Thermal magnetization of the spin-½ Heisenberg antiferromagnet in a field on the bilayer honeycomb lattice at T = 12

The infinite bilayer honeycomb lattice has sites A, B, C and D in each cell (x,y). The bonds are A–B, A–C, A–C(−1,0), A–C(0,−1), B–D, B–D(−1,0), B–D(0,−1), C–D and their translates, where a bare letter means cell 0. Each site has Pauli matrices σ = (X, Y, Z), and H is the sum of σᵢ·σⱼ over bonds and −2 Zᵢ over sites. Bound ⟨Z₁⟩, where spin 1 is on A, in any equilibrium state at temperature T = 12 that has all of H's symmetries.

Bounds are rounded outwards (lower ones down, upper ones up), unless marked "about". Gaps come from the printed numbers.

In equilibrium no local operator a can lower the free energy, which gives the energy–entropy balance ⟨a†[H,a]⟩/T ≥ ⟨a†a⟩ ln(⟨a†a⟩/⟨aa†⟩). The right side is convex, and so at least its tangent (1 + t)⟨a†a⟩ − c⟨aa†⟩ whenever c ≥ eᵗ.

Number the nearby sites 2 = B, 3 = C, 4 = C(−1,0), 5 = C(0,−1), 6 = D, 7 = D(−1,0), 8 = D(0,−1). Then [H, X₁] = −2iZ₁Y₂ + 2iY₁Z₂ − 2iZ₁Y₃ + 2iY₁Z₃ − 2iZ₁Y₄ + 2iY₁Z₄ − 2iZ₁Y₅ + 2iY₁Z₅ − 4iY₁ and [H, Z₁] = −2iY₁X₂ + 2iX₁Y₂ − 2iY₁X₃ + 2iX₁Y₃ − 2iY₁X₄ + 2iX₁Y₄ − 2iY₁X₅ + 2iX₁Y₅, and so on. Symmetry, with complex conjugation, reduces the averages needed below to m₁ = ⟨Z₁⟩, m₂ = ⟨X₁X₂⟩, m₃ = ⟨Z₁Z₂⟩, m₄ = ⟨X₁X₃⟩ and m₅ = ⟨Z₁Z₃⟩. Each inequality is scaled to whole numbers.

For a lower bound:
a = X₂ + iY₂ has ⟨a†a⟩ = 2 − 2m₁, ⟨aa†⟩ = 2 + 2m₁ and ⟨a†[H,a]⟩ = −8 + 24m₁ − 4m₂ − 4m₃ − 12m₄ − 12m₅, and with t = 1/2, c = 5/3 gives −1 + 25m₁ − m₂ − m₃ − 3m₄ − 3m₅ ≥ 0.
The positive operator (1 + Z₃)(1 + Z₁) gives 1 + 2m₁ + m₅ ≥ 0.
Added with weights 1, 3, these make 2 + 31m₁ − m₂ − m₃ − 3m₄ ≥ 0. As no m exceeds 1 in size, m₁ ≥ −7/31, about −0.226.

For an upper bound:
a = X₂ − iY₂ has ⟨a†a⟩ = 2 + 2m₁, ⟨aa†⟩ = 2 − 2m₁ and ⟨a†[H,a]⟩ = 8 − 8m₁ − 4m₂ − 4m₃ − 12m₄ − 12m₅, and with t = 1/2, c = 5/3 gives 3 − 21m₁ − m₂ − m₃ − 3m₄ − 3m₅ ≥ 0.
The positive operator (1 + X₁X₃)(1 + Y₁Y₃) gives 1 + 2m₄ − m₅ ≥ 0.
The positive operator (1 − Z₂)(1 − Z₁) gives 1 − 2m₁ + m₃ ≥ 0.
The positive operator (1 − Z₃)(1 − Z₁) gives 1 − 2m₁ + m₅ ≥ 0.
Added with weights 1, 1, 1, 4, these make 9 − 31m₁ − m₂ − m₄ ≥ 0. As no m exceeds 1 in size, m₁ ≤ 11/31, about 0.355.

Imposing this for every a on k connected sites, at 12 equally spaced t up to ±0.6875, with stationarity and positive density matrices on k + 1 sites, is a semidefinite program. Gaps are relative to the last interval's midpoint, 0.119.
k | shapes of k sites | unknown averages | m₁ ≥ | m₁ ≤ | gap | time
1 | 1 | 5 | −0.186 | 0.328 | 432% | 0.09 s
2 | 2 | 16 | 0.066 | 0.165 | 83% | 0.3 s
3 | 2 | 102 | 0.082 | 0.156 | 62% | 4 s

At k = 3, the range is [−1.000, 1.000] without the balance inequalities, [0.078, 0.272] with only the negative t, [0.076, 0.156] with only the positive t, and [0.081, 0.158] with four t up to ±0.5625. Leaving out stationarity changes neither end by as much as 0.001. At other temperatures, with the t spaced to suit, it is [0.035, 0.041] at T = 48, [0.060, 0.081] at T = 24, [0.050, 0.283] at T = 6 and [−0.052, 0.426] at T = 3.